Certified correlations of the spin-(1, ½) compass sawtooth chain

Each cell n ∈ ℤ has spins aₙ and bₙ of lengths 1 and ½ (ħ = 1), and

H = Σₙ [aˣₙbˣₙ + bˣₙaˣₙ₊₁ + 0.5 aᶻₙaᶻₙ₊₁].

Bound the mean of O = (aᶻₙ)², averaged over n, in every ground state, and then other correlations.

Bounds, including those on probabilities, are rounded outwards (lower ones down, upper ones up). Widths and probabilities come from the printed bounds.

The spectrum of O runs from 0 to 1. A matrix-product state of bond dimension χ = 16 has energy at most U = −1.0356 per cell. A ground state of H is a trial state for H + tΣₙO, so if that operator's energy is at least L(t), then t⟨O⟩ ≥ L(t) − U.

For t = 0.25, that operator is the sum of the translates of

K = 0.2 aˣ₁bˣ₁ + 0.8 aˣ₂bˣ₂ + 0.8 bˣ₁aˣ₂ + 0.2 bˣ₂aˣ₃ + 0.25 aᶻ₁aᶻ₂ + 0.25 aᶻ₂aᶻ₃ + 0.05 (aᶻ₁)² + 0.15 (aᶻ₂)² + 0.05 (aᶻ₃)².

The sectors of K begin at −0.9113 for even parity under Π(−1)^(s − m) and −0.9113 for odd. So ⟨O⟩ ≥ (−0.912 + 1.0356)/0.25 ≥ 0.494.

For t = −0.25, take

K = 0.25 aˣ₁bˣ₁ + 0.75 aˣ₂bˣ₂ + 0.75 bˣ₁aˣ₂ + 0.25 bˣ₂aˣ₃ + 0.25 aᶻ₁aᶻ₂ + 0.25 aᶻ₂aᶻ₃ − 0.25 (aᶻ₂)².

The sectors of K begin at −1.200 for even parity and −1.200 for odd. So ⟨O⟩ ≤ (−1.200 + 1.0356)/(−0.25) ≤ 0.658.

Averaged over translations, any state's density matrix on the consecutive sites a₁, b₁, a₂, b₂, a₃, b₃ (written a₁…b₃) has equal marginals on its first and last four spins. Minimizing the energy over all such matrices, at round values of t picked with hindsight from the optimization below, gives:

t | L(t) | ⟨O⟩
−0.5 | −1.376 | ≤ 0.681
−0.2 | −1.1669 | ≤ 0.657
−0.1 | −1.1040 | ≤ 0.684
0.1 | −0.9887 | ≥ 0.469
0.2 | −0.9363 | ≥ 0.496
0.5 | −0.799 | ≥ 0.473

With t optimized for each side, and shown rounded, the interval closes as follows. Each row rests on separate certificates, which are not printed. Widths are fractions of the operator's spectral range.

best cluster tried of each length, by L(0) | L(0) | best t (lower, upper) | ⟨O⟩ | width | time
a₁b₁a₂ | −1.068 | 0.445, −0.47827 | 0.448 to 0.736 | 29% | 0.04 s
a₁…b₂ | −1.068 | 0.445, −0.47827 | 0.448 to 0.736 | 29% | 0.05 s
a₁…a₃ | −1.0446 | 0.229, −0.228 | 0.497 to 0.656 | 16% | 0.1 s
a₁…b₃ | −1.0446 | 0.229, −0.228 | 0.497 to 0.656 | 16% | 0.6 s

Without any U, a₁…b₃ allows 0 to 1; with U = −0.99999 (χ = 1), 0.403 to 0.751.

The same method bounds other means. The last two columns, from the density matrix that gives L(0) and from the trial state, are uncertified.

operator | spectral range | proved on a₁…b₃ | width | at L(0) | trial state
aˣₙbˣₙ | 1 | −0.491 to −0.432 | 5.9% | −0.467 | −0.477
aᶻₙaᶻₙ₊₁ | 2 | −0.342 to −0.110 | 12% | −0.220 | −0.163
(aᶻₙ)² | 1 | 0.497 to 0.656 | 16% | 0.577 | 0.557
aᶻₙbᶻₙ | 1 | −0.058 to 0.058 | 12% | 0.000 | 0.000
aʸₙbʸₙ | 1 | −0.048 to 0.048 | 9.6% | 0.000 | 0.000
aˣₙaˣₙ₊₁ | 2 | 0.799 to 0.971 | 8.6% | 0.903 | 0.930
aʸₙaʸₙ₊₁ | 2 | 0.081 to 0.173 | 4.6% | 0.130 | 0.119
bˣₙbˣₙ₊₁ | 0.5 | 0.2417 to 0.25 | 1.7% | 0.2500 | 0.2500
aˣₙaˣₙ₊₂ | 2 | 0.799 to 0.971 | 8.6% | 0.903 | 0.912

These averages over n have consequences. The spin aₙ has z component 0 with mean probability 34.4 to 50.3%. The signs of ⟨aᶻₙbᶻₙ⟩ and ⟨aʸₙbʸₙ⟩ stay open.